Two-sided bounds on the detachment energies of AlS⁻

AlS⁻ has a bond of 2.10 Å, with z pointing from Al to S. Ĥ is the Coulomb Hamiltonian of 10 electrons (20 more are frozen) in 8 orbitals: 7σ² 8σ² 3π⁴ 9σ² of Hartree–Fock (RHF) in aug-cc-pVDZ, and the 3 virtual combinations closest to the STO-3G space. Its rounded integrals define a finite-basis problem, not the continuum one. Energies are in eV, with totals counted from E(RHF) = −639.529 Eh. The Fock levels are 7σ −18.02 (88% on S), 8σ −6.95 (56% on S), 3π −3.84 (89% on S), 9σ −2.79 (71% on Al), 4π 10.90 (89% on Al) and 10σ 18.07 (69% on Al). Percentages are uncertified weights of orbitals on atoms and, below, of vectors in excitations i → a of the RHF determinant (only the largest are listed).

ψ is the lowest of 328 ¹A₁ states (in C₂v). Bound the vertical detachment energies I₁ ≤ I₂ ≤ …, counted within each symmetry, to ²A₁ and ²B₂ states of AlS in the same orbitals, with trial spaces of up to n + 1 holes and n particles (1h, 2h1p, …) and sharp floors under higher levels. Bounds are rounded outwards. Widths are taken from the printed bounds; other table entries, intermediate steps and diagnostics use unrounded values.

As exceptions, the intervals for I + ε and comparisons between bounds come from the printed numbers. In the tables, the Ritz value θ₁ is an upper bound, and so is rounded up.

A converged Temple bound fixes ψ's energy at −0.9152. Counted from there, Ritz values θ_j are upper bounds on I_j. Let W be the Gram matrix of their residuals, with W₁₁ = σ₁². Let β_m be level m + 1, rounded down after an untimed diagonalization and proved by a Cholesky factorization, so that I_(m+1) ≥ β_m. If θ_m < β_m, the eigenvalues of the m×m matrix θ_j δ_jk − W_jk/√((β_m − θ_j)(β_m − θ_k)) are lower bounds on I₁ to I_m (Lehmann; Temple for m = 1).

²A₁ has 616 states, beginning with 93% 9σ hole, 81% 8σ hole, 86% 3π 9σ → 4π and 79% 3π 9σ → 4π, and β₁ = 6.16, β₂ = 8.20 and β₃ = 9.32. The bare 9σ hole has θ = 2.791 + 0.915, and 32% of its variance is from 2h1p terms; its largest part is 15% 3π² 9σ → 4π². At 3h2p, θ₁ = 2.486, θ₂ = 6.237, W₁₁ = 1.644, W₂₂ = 3.030 and |W₁₂| = 0.4003. Temple gives I₁ ≥ 2.486 − 1.644/(6.16 − 2.486) ≈ 2.03. For m = 2 the diagonal is 2.486 − 1.644/5.714 = 2.20 and 6.237 − 3.030/1.963 = 4.69, and the coupling 0.4003/√(5.714×1.963) = 0.120, so I₁ ≥ 2.19 and I₂ ≥ 4.69.
space | size | ms | θ₁ | σ₁ | I₁ ≥ (m = 1) | I₁ ≥ (m = 2) | I₁ ≥ (m = 3) | I₂ without β₁
1h | 3 | 2 | 3.71 | 5.36 | −8.00 | −88.47 | – | [−2.60, 7.87]
2h1p | 26 | 2 | 3.22 | 4.70 | −4.29 | −6.63 | −63.02 | [−0.16, 6.82]
3h2p | 129 | 4 | 2.49 | 1.28 | 2.03 | 2.19 | 1.05 | [4.69, 6.24]
4h3p | 334 | 12 | 2.47 | 0.848 | 2.27 | 2.33 | 2.36 | [5.94, 6.18]
5h4p | 528 | 27 | 2.4557 | 0.251 | 2.4386 | 2.4446 | 2.4464 | [6.147, 6.165]
6h5p | 602 | 33 | 2.4550 | 0.0133 | 2.4548 | 2.4548 | 2.4548 | [6.1637, 6.1639]
At 5h4p, m = 3 is 1.8 times as tight as Temple. At 3h2p, m = 3 is 3.1 times looser than Temple.

²B₂ has 588 states, beginning with 94% 3π hole, 85% 9σ² → 4π, 83% 3π² → 4π and 83% 8σ 9σ → 4π, and β₁ = 8.47, β₂ = 12.36 and β₃ = 12.91. The bare 3π hole has θ = 3.838 + 0.915, and 36% of its variance is from 2h1p terms; its largest part is 14% 3π² → 4π. At 2h1p, Temple gives I₁ ≥ 4.092 − 3.855²/(8.47 − 4.092) ≈ 0.69.
space | size | ms | θ₁ | σ₁ | I₁ ≥ (m = 1) | I₁ ≥ (m = 2) | I₁ ≥ (m = 3)
1h | 1 | 0.9 | 4.76 | 5.75 | −4.15 | – | –
2h1p | 20 | 1 | 4.10 | 3.85 | 0.69 | 2.24 | –
3h2p | 117 | 2 | 3.54 | 1.73 | 2.93 | 3.19 | −42.43
4h3p | 320 | 7 | 3.481 | 0.595 | 3.410 | 3.441 | 3.442
5h4p | 506 | 17 | 3.4750 | 0.185 | 3.4680 | 3.4710 | 3.4712
6h5p | 578 | 24 | 3.4745 | 0.00998 | 3.4744 | 3.4744 | 3.4744
At 5h4p, m = 3 is 1.8 times as tight as Temple. At 3h2p, m = 3 is 75 times looser than Temple.

The best bounds, including those from β, compare with Koopmans' theorem (ε is the Fock level, as rounded) as follows, for the distinct tabulated levels enclosed to within 2 eV:
state | largest part | I | width/I | Koopmans' −ε | I + ε
1 ²A₁ | 93% 9σ hole | [2.4548, 2.4550] | 0.0081% | 2.79 | [−0.3352, −0.3350]
1 ²B₂ | 94% 3π hole | [3.4744, 3.4745] | 0.0029% | 3.84 | [−0.3656, −0.3655]
2 ²A₁ | 81% 8σ hole | [6.1637, 6.1639] | 0.0032% | 6.95 | [−0.7863, −0.7861]